Weighted Anderson clusters for the spin-1 Heisenberg bond-alternating diamond chain

Each cell n ∈ ℤ has spins aₙ, bₙ and cₙ of length 1 (ħ = 1), and

H = Σₙ [aₙ·bₙ + aₙ·cₙ − 1.5 (bₙ·aₙ₊₁ + cₙ·aₙ₊₁) + 0.75 bₙ·cₙ].

Bound the ground-state energy per cell, e, by sharing each coupling among its copies in a finite cluster, equally and then optimally.

Gaps come from the printed, rounded bounds.

If the translates of K add up to H, then e is at least K's lowest level. All bounds are verified and rounded outwards. On the consecutive sites a₁, b₁, c₁, a₂, b₂ (written a₁…b₂), equal shares give

K = (1/2) (a₁·b₁ + a₂·b₂) + a₁·c₁ − (3/2) (b₁·a₂ + c₁·a₂) + (3/4) b₁·c₁.

The lowest sectors of K begin at −4.330 for total spin 0 (6 multiplets), −5.1105 for 1 (15), −4.673 for 2 (15) and −3.947 for 3 (10). So e ≥ −5.111.

The lowest multiplet has ⟨a₁·b₁⟩ = −1.07 and ⟨a₂·b₂⟩ = −1.51. To first order, moving part of a positive coupling to a copy with a higher mean raises the level. Optimizing and rounding gives

K = a₁·b₁ + a₁·c₁ − 1.5 b₁·a₂ − 1.5 c₁·a₂ + 0.75 b₁·c₁.

The lowest sectors of K begin at −3.857 for total spin 0, −5.0152 for 1, −5.0152 for 2 and −5.0152 for 3. The lowest is a root of 64λ³ − 208λ² − 2084λ + 2853. So e ≥ −5.016. These shares leave b₂ out altogether.

Matrix-product states of bond dimension χ give e ≤ −4.577 (χ = 2), −4.686 (χ = 4), −4.725 (χ = 8), −4.736 (χ = 16), −4.737 (χ = 32) and −4.738 (χ = 48). For 8 of the 14 clusters tried, picked by their results, the table has the lower bound with equal shares, that level's total spin, and the bound with optimized shares. A gap is the distance to −4.738 as a fraction of |e| ≈ 4.738.

cluster | spins | states | equal shares | total spin | gap | optimized | gap | time
a₁…a₂ | 4 | 81 | −5.016 | 2 | 5.9% | −5.016 | 5.9% | 0.01 s
b₁…c₂ | 5 | 243 | −5.016 | 1 | 5.9% | −5.016 | 5.9% | 0.01 s
b₁…a₃ | 6 | 729 | −5.041 | 1 | 6.4% | −5.016 | 5.9% | 0.01 s
a₁…a₃ | 7 | 2187 | −4.947 | 1 | 4.4% | −4.903 | 3.5% | 0.05 s
b₁…b₃ | 7 | 2187 | −5.138 | 0 | 8.4% | −4.939 | 4.2% | 0.09 s
c₁…c₃ | 7 | 2187 | −5.104 | 0 | 7.7% | −4.900 | 3.4% | 0.09 s
b₁…c₃ | 8 | 6561 | −4.844 | 2 | 2.2% | −4.834 | 2.0% | 0.08 s
b₁…a₄ | 9 | 19683 | −4.895 | 2 | 3.3% | −4.809 | 1.5% | 0.8 s

So −4.809 ≤ e ≤ −4.738. The lower bound comes from the row b₁…a₄, whose shares are listed below. On c₁…c₃ optimizing gains 0.204. With the rest kept equal, reweighting aₙ·bₙ and aₙ·cₙ alone recovers 93% of the unrounded gain; cₙ·aₙ₊₁ alone, 10%; bₙ·cₙ alone, 98% (separate gains need not add up).

On b₁…a₄, the rounded shares below, listed from left to right, prove e ≥ −4.809. At the optimum, some state of the lowest level gives all copies of a term one mean. The means are uncertified.

term | copies' means at equal shares | new shares | common mean at the optimum | trial state
aₙ·bₙ | −1.42, −1.37 | 0.51, 0.49 | −1.354 | −1.327
aₙ·cₙ | −1.42, −1.37 | 0.51, 0.49 | −1.354 | −1.327
bₙ·aₙ₊₁ | 0.47, 0.91, 0.98 | −0.48, −0.81, −0.21 | 0.950 | 0.945
cₙ·aₙ₊₁ | 0.47, 0.91, 0.98 | −0.48, −0.81, −0.21 | 0.950 | 0.945
bₙ·cₙ | −1.00, 1.00, 1.00 | 0.16, 0.64, −0.05 | 1.000 | 1.000

Periodic rings have the uncertified energies per cell −5.0152 for 2 cells (below [−4.809, −4.738]) and −4.2617 for 3 (above).

With coupling J on bₙ·cₙ, the cluster a₁…b₂ has these rounded best shares. The upper bounds use χ ≤ 16.

J | equal-share bound | shares of aₙ·bₙ | e ≥ | e ≤
0.375 | −5.461 | 1, 0 | −5.391 | −5.111
1.125 | −4.817 | 1, 0 | −4.641 | −4.361
1.5 | −5.097 | 1, 0 | −4.608 | −4.402
2.25 | −5.904 | 1, 0 | −5.358 | −5.152